Glauber dynamics of the three-state Potts model on the anisotropic honeycomb lattice

Every site of the anisotropic honeycomb lattice (each site has 2 zigzag bonds and 1 vertical bond) has a colour a, b or c. A configuration's weight has a factor 4 per zigzag bond with equal colours and 5/3 per vertical bond with equal colours. At rate 1 each site is redrawn given the rest. Bound the generator's least nonzero decay rate Δ, for all large periodic systems whose sides are multiples of 6 cells.

All bounds and ranges are rounded outwards (lower limits down, upper ones up).

Dobrushin's bound. A one-site difference between two coupled copies heals at rate 1. It spreads to a neighbour no faster than its influence, the total variation by which it changes that neighbour's law. So Δ ≥ 1 − Σ influence. Throughout, outside neighbours are treated as independent, even if shared or adjacent, which only adds cases. A site's law, as one neighbour (the partner) changes, with one row for each value of its odds, up to symmetry:
other neighbours | odds a:b:c without the partner | odds if the partner is a, b, c | influence
zigzag bond:
zigzag a, vertical b | 12:5:3 | 48:5:3, 12:20:3, 12:5:12 | 18/35
zigzag a, vertical a | 20:3:3 | 80:3:3, 20:12:3, 20:3:12 | 108/301
vertical bond:
zigzag ab | 4:4:1 | 20:12:3, 12:20:3, 12:12:5 | 8/35
zigzag aa | 16:1:1 | 80:3:3, 48:5:3, 48:3:5 | 22/301
Here 1 − (2·18/35 + 1·8/35) is −9/35, so it fails.

Pairs. Minus the generator is a sum H of projectors hₓ = 1 − (conditional average over site x), which commute unless adjacent, so H² ≥ H + Σ{h,h′} over bonds. Also {h,h′} ≥ −c(h + h′), with c the two sites' maximal correlation given the rest. The largest distinct values:
bond | their odds without each other | joint weights | c²
zigzag | 12:5:3, 12:5:3 | [[576,60,36], [60,100,15], [36,15,36]] | 0.25111
zigzag | 12:5:3, 12:3:5 | [[576,36,60], [60,60,25], [36,9,60]] | 0.22578
zigzag | 12:5:3, 5:12:3 | [[240,144,36], [25,240,15], [15,36,36]] | 0.24768
zigzag | 12:5:3, 3:12:5 | [[144,144,60], [15,240,25], [9,36,60]] | 0.20709
vertical | 16:1:1, 4:4:1 | [[320,192,48], [12,20,3], [12,12,5]] | 0.0150
vertical | 16:1:1, 1:4:4 | [[80,192,192], [3,20,12], [3,12,20]] | 2/245
vertical | 4:4:1, 4:4:1 | [[80,48,12], [48,80,12], [12,12,5]] | 64/1225
vertical | 4:4:1, 4:1:4 | [[80,12,48], [48,20,48], [12,3,20]] | 0.0326
So c ≤ 0.5012 on zigzag bonds and 8/35 on vertical bonds. Then 1 − (2·0.5012 + 1·8/35) is about −0.23, so it fails.

Clusters. A semidefinite program shares the products in H² among the bonds and the connected sets of k sites, so that each set's Σb{h,h′} + Σah is ≥ 0 for every boundary. Then Δ ≥ 1 − Σa, summed over the sets that contain a site.
k | shapes | boundary cases | Δ ≥ (each a constant) | Δ ≥ (each a depends on the neighbours) | unknowns in the latter | seconds
2 | 2 | 66 | fails (≈ −0.23) | fails (≈ −0.066) | 45 | 0.08
3 | 2 | 363 | fails (≈ −0.088) | fails (≈ −0.013) | 167 | 3

Upper bound. Δ ≤ ⟨H²⟩/⟨H⟩ for any test function. Take Σεₓuₓ, with u = 1, 0, 0 on a, b, c and ε of one sign. With dₓ = hₓuₓ, the ratio is 1 + 2Σ_bonds Re(ε*ε′)⟨dd′⟩/Σ_sites |ε|²⟨d²⟩. Each average lies between its extremes over all boundary conditions of a surrounding patch:
patch | ⟨d²⟩ | ⟨dd′⟩ zigzag | ⟨dd′⟩ vertical | Δ ≤
6 sites (0.01 s) | 0.07 to 0.17 | −0.0679 to −0.0238 | −0.0257 to −0.0051 | 0.690
10 sites (0.04 s) | 0.082 to 0.161 | −0.0651 to −0.028 | −0.0219 to −0.0069 | 0.610
12 sites (0.2 s) | 0.087 to 0.152 | −0.0625 to −0.0298 | −0.0198 to −0.0077 | 0.558
Per cell, the last is 1 + (−4·0.0298 − 2·0.0077)/(2·0.152). So Δ ≤ 0.558, and none of these lower bounds is positive.